Shooting with a truncated series for a quadratic-plus-quartic potential on the line

(a) A particle on the line has H = −d²/dx² + V with V = x⁴/4 + 9x² (ħ²/2m = 1). E₀ is its lowest energy. Enclose E₀ with a few terms of a Taylor series.
(b) As in (a), with V = x⁴ + 9x².
(c) As in (a), with V = 2x⁴ + 9x².

(a) The ground state has no node, so work among even states. By symmetry all formulas are written for x > 0.

Solve (H − E)Pφ = 0 by a series P = Σcₙxⁿ with c₀ = 1, and cut it off, leaving (H − E)Pφ = Rφ. If P > 0 and R ≥ 0, Barta's inequality gives E₀ ≥ E. If R ≤ 0 up to a first zero of P, then Pφ cut off there is a trial state, and E₀ ≤ E.

With E = 3 and φ = e^(−5x²/4), n(n − 1)cₙ = (5n − 21/2)cₙ₋₂ + (11/4)cₙ₋₄ + (1/4)cₙ₋₆. So c₂ = (−1/2)/2 = −1/4 and c₄ = (−19/8 + 11/4)/12 = 1/32. Stopping there,
  P = x⁴/32 − x²/4 + 1 = (1/32)(x² − 4)² + 1/2 > 0
  R = x⁸/128 + 3x⁶/128 + 11x⁴/64 ≥ 0
so E₀ ≥ 3.

With E = 31/10 and φ = e^(−5x²/4), n(n − 1)cₙ = (5n − 53/5)cₙ₋₂ + (11/4)cₙ₋₄ + (1/4)cₙ₋₆. So c₂ = (−3/5)/2 = −3/10 and c₄ = (−141/50 + 11/4)/12 = −7/1200. Stopping there,
  P(2) = 1 − 6/5 − 7/75 < 0
  −R = 7x⁸/4800 + 437x⁶/4800 + 4129x⁴/6000 ≥ 0 up to x = 2
so E₀ ≤ 31/10 = 3.1.

So 3.000 ≤ E₀ ≤ 3.100, a gap of 3.3% of the zero-point energy. Numerically (uncertified) E₀ ≈ 3.0205. On the same scale the lower bound misses it by 0.68%, and the upper by 2.6%.

(b) With E = 3 and φ = e^(−x²), n(n − 1)cₙ = (4n − 9)cₙ₋₂ + 5cₙ₋₄ + cₙ₋₆. So c₂ = (−1)/2 = −1/2 and c₄ = (−7/2 + 5)/12 = 1/8. Stopping there,
  P = x⁴/8 − x²/2 + 1 = (1/8)(x² − 2)² + 1/2 > 0
  R = x⁸/8 + x⁶/8 + 3x⁴/8 ≥ 0
so E₀ ≥ 3.

With E = 31/10 and φ = e^(−3x²/2), n(n − 1)cₙ = (6n − 121/10)cₙ₋₂ + cₙ₋₆. So c₂ = (−1/10)/2 = −1/20 and c₄ = (−119/200)/12 = −119/2400. Stopping there,
  P(3) = 1 − 9/20 − 3213/800 < 0
  −R = 119x⁸/2400 + x⁶/20 + 4441x⁴/24000 ≥ 0 up to x = 3
so E₀ ≤ 31/10 = 3.1.

So 3.000 ≤ E₀ ≤ 3.100, a gap of 3.2% of the zero-point energy. Numerically (uncertified) E₀ ≈ 3.0786. On the same scale the lower bound misses it by 2.6%, and the upper by 0.70%.

(c) With E = 31/10 and φ = e^(−2x²), n(n − 1)cₙ = (8n − 151/10)cₙ₋₂ − 7cₙ₋₄ + 2cₙ₋₆. So c₂ = (9/10)/2 = 9/20 and c₄ = (1521/200 − 7)/12 = 121/2400. Stopping there,
  P = 121x⁴/2400 + 9x²/20 + 1 > 0
  R = 121x⁸/1200 + 1313x⁶/2400 + 12209x⁴/24000 ≥ 0
so E₀ ≥ 31/10 = 3.1.

With E = 16/5 and φ = e^(−3x²/2), n(n − 1)cₙ = (6n − 61/5)cₙ₋₂ + 2cₙ₋₆. So c₂ = (−1/5)/2 = −1/10 and c₄ = (−59/50)/12 = −59/600. Stopping there,
  P(2) = 1 − 2/5 − 118/75 < 0
  −R = 59x⁸/300 + x⁶/5 + 1021x⁴/3000 ≥ 0 up to x = 2
so E₀ ≤ 16/5 = 3.2.

So 3.100 ≤ E₀ ≤ 3.200, a gap of 3.2% of the zero-point energy. Numerically (uncertified) E₀ ≈ 3.1496. On the same scale the lower bound misses it by 1.6%, and the upper by 1.6%.